Casimir inequalities for a spin-½ Heisenberg strip with three sites, two pentagons and one hexagon per cell

Each cell n ∈ ℤ has spins aₙ, bₙ and cₙ of length ½ (ħ = 1), and

H = Σₙ [aₙ·bₙ + aₙ·cₙ + aₙ·bₙ₊₁ + bₙ·cₙ₊₁ + cₙ·aₙ₊₂].

Bound the ground-state energy per cell, e, in exact rationals by adding angular momenta.

Bounds and percentage ranges are rounded outwards (lower ends down, upper ends up), but a fraction's decimal after ≈ is rounded to the nearest. The gap and percentages come from the printed bounds.

Averaged over n, let x = ⟨aₙ·bₙ⟩, y = ⟨aₙ·cₙ⟩, z = ⟨aₙ·bₙ₊₁⟩, u = ⟨bₙ·cₙ₊₁⟩ and v = ⟨cₙ·aₙ₊₂⟩, so that e = x + y + z + u + v. A block here is two groups of spins, with one coupling inside each and one between them. The pairs in a group of total length A add up to [A(A + 1) − Σs(s + 1)]/2, and groups of lengths A ≥ B have a scalar product in [−B(A + 1), AB]. A block's lowest level is a linear inequality on the means, and a linear program combines these.

Single bonds give x ≥ −3/4, y ≥ −3/4, z ≥ −3/4, u ≥ −3/4 and v ≥ −3/4, so e ≥ −3/4 − 3/4 − 3/4 − 3/4 − 3/4 = −15/4 = −3.75.

Blocks of three spins:
- a₁·(b₁ + b₂) ≥ −½×(1 + 1), so x + z ≥ −1 (the last optimum had −3/2).
- b₁·(a₁ + c₂) ≥ −½×(1 + 1), so x + u ≥ −1 (was −3/2).
- c₁·(a₁ + a₃) ≥ −½×(1 + 1), so y + v ≥ −1 (was −3/2).
- b₂·(a₁ + c₃) ≥ −½×(1 + 1), so z + u ≥ −1 (was −3/2).
Then e = (1/2)(x + z) + (1/2)(x + u) + (y + v) + (1/2)(z + u) ≥ −1/2 − 1/2 − 1 − 1/2 = −5/2 = −2.5. An optimal point is x = −1/2, y = −1/2, z = −1/2, u = −1/2, v = −1/2.

Blocks of four spins:
- a₁·(b₁ + c₁ + b₂) ≥ −½×(3/2 + 1), so x + y + z ≥ −5/4 (was −3/2).
- b₂·(a₁ + a₂ + c₃) ≥ −½×(3/2 + 1), so x + z + u ≥ −5/4 (was −3/2).
- a₃·(c₁ + b₃ + b₄) ≥ −½×(3/2 + 1), so x + z + v ≥ −5/4 (was −3/2).
- c₂·(b₁ + a₂ + a₄) ≥ −½×(3/2 + 1), so y + u + v ≥ −5/4 (was −3/2).
Then e = (1/3)(x + y + z) + (1/3)(x + z + u) + (1/3)(x + z + v) + (2/3)(y + u + v) ≥ −5/12 − 5/12 − 5/12 − 5/6 = −25/12 ≈ −2.0833. An optimal point is x = −5/12, y = −5/12, z = −5/12, u = −5/12, v = −5/12.

Blocks of five spins:
- a₃·(c₁ + b₃ + c₃ + b₄) ≥ −½×(2 + 1), so x + y + z + v ≥ −3/2 (was −5/3).
Then e = (1/2)(x + y + z + v) + (1/2)(x + z + u) + (1/2)(y + u + v) ≥ −3/4 − 5/8 − 5/8 = −2. An optimal point is x = −1/4, y = −1/4, z = −1/2, u = −1/2, v = −1/2. Such blocks of six gain nothing in x, y, z, u and v alone.

Bring in the uncoupled p = ⟨aₙ·aₙ₊₁⟩, q = ⟨aₙ·cₙ₊₁⟩ and r = ⟨aₙ·cₙ₊₂⟩, which must cancel in the end:
- With a₁ + a₂ + c₃ of length ½ or 3/2, 3 b₂·(a₁ + a₂ + c₃) + a₁·a₂ + a₁·c₃ + a₂·c₃ is at least −9/4 − 3/4 = −3 or −15/4 + 3/4 = −3, so 3x + 3z + 3u + p + q + r ≥ −3.
- With a₂ + c₂ of length 0 or 1, −2 a₁·(a₂ + c₂) + a₂·c₂ is at least 0 − 3/4 = −3/4 or −1 + 1/4 = −3/4, so y − 2p − 2q ≥ −3/4.
- a₁·c₃ ≤ ½×½, so r ≤ 1/4.
Then e = (5/12)(x + y + z + v) + (1/6)(3x + 3z + 3u + p + q + r) + (1/12)(x + z + v) + (1/2)(y + u + v) + (1/12)(y − 2p − 2q) − (1/6)r ≥ −5/8 − 1/2 − 5/48 − 5/8 − 1/16 − 1/24 = −47/24 ≈ −1.9583. An optimal point is x = −3/8, y = −1/4, z = −1/3, u = −11/24, v = −13/24, p = 1/6, q = 1/12, r = 1/4.

All two-group blocks of up to six among nine consecutive spins (ordered a₁, b₁, c₁, a₂, …), with 24 unknowns, give e ≥ −1.8030 from 20 inequalities, a separate certificate that is not printed. The uncoupled p, q and r were picked with hindsight, by trying subsets of the means in this program's certificate.

From above, take products of blocks in which two groups at full length are coupled to their least total spin. The projection theorem gives the moments, and a bond between blocks has their product. Periods of 1, 2 and 3 cells were searched.
- Single spins, repeated every cell: point a₁ up and b₁, c₁ down. Then x = −1/4, y = −1/4, z = −1/4, u = 1/4 and v = −1/4, so e ≤ −3/4 = −0.75.
- Pairs, repeated every two cells: couple a₁ with c₁ to a singlet, so that ⟨a₁·c₁⟩ = −3/4; likewise b₁ with c₂; likewise a₂ with b₂. Then x = (0 − 3/4)/2 = −3/8, y = (−3/4 + 0)/2 = −3/8, z = 0, u = (−3/4 + 0)/2 = −3/8 and v = 0, so e ≤ −9/8 = −1.125.
- Up to five spins, repeated every two cells: couple a₁ + c₂ (spin 1) with b₁ to total spin ½, pointing up, so that, for example, ⟨a₁·b₁⟩ = −1/2, ⟨aᶻ₁⟩ = 1/3 and ⟨bᶻ₁⟩ = −1/6; likewise a₂ + c₃ with b₂, pointing down. Then x = −1/2, y = −1/9, z = 1/18, u = −1/2 and v = −1/9, so e ≤ −7/6 ≈ −1.1667.

Numerically, locally translation-invariant density matrices on 11 spins certify e ≥ −1.672 (0.8 s for the best cluster tried), and a matrix-product state of bond dimension 32 certifies e ≤ −1.503 (3 s). The gap between the rational bounds −1.8030 (from all two-group blocks) and −7/6 is 0.636, about 42% of |e| ≈ 1.503. By the numerical bounds, the rational lower bound's own error is 20 to 48% of that gap.

The matrix-product state has x = −0.271, y = −0.131, z = −0.334, u = −0.383, v = −0.384, p = 0.116, q = 0.089 and r = 0.145 (uncertified). Its excess over −47/24, which includes its own error, is the sum of each inequality's slack times its multiplier:

inequality | slack | multiplier | product
x + y + z + v ≥ −3/2 | 0.380 | 5/12 | 0.158
3x + 3z + 3u + p + q + r ≥ −3 | 0.386 | 1/6 | 0.064
x + z + v ≥ −5/4 | 0.261 | 1/12 | 0.022
y + u + v ≥ −5/4 | 0.352 | 1/2 | 0.176
y − 2p − 2q ≥ −3/4 | 0.209 | 1/12 | 0.017
r ≤ 1/4 | 0.105 | 1/6 | 0.018

These products, from the rounded means, add up to 0.455.

With coupling J on the v bonds, e = x + y + z + u + Jv. Keep to coupled pairs. Other blocks then matter too:
- c₂·(b₁ + a₂) ≥ −½×(1 + 1), so y + u ≥ −1.

J | optimal x, y, z, u, v | e ≥
0 to 1 | −1/4, −1/2, −1/2, −1/2, −1/4 | −7/4 − (1/4)J
1 to 2 | −1/4, −1/4, −1/2, −1/2, −1/2 | −3/2 − (1/2)J
2 to 4 | −1/4, −1/4, −1/4, −1/4, −3/4 | −1 − (3/4)J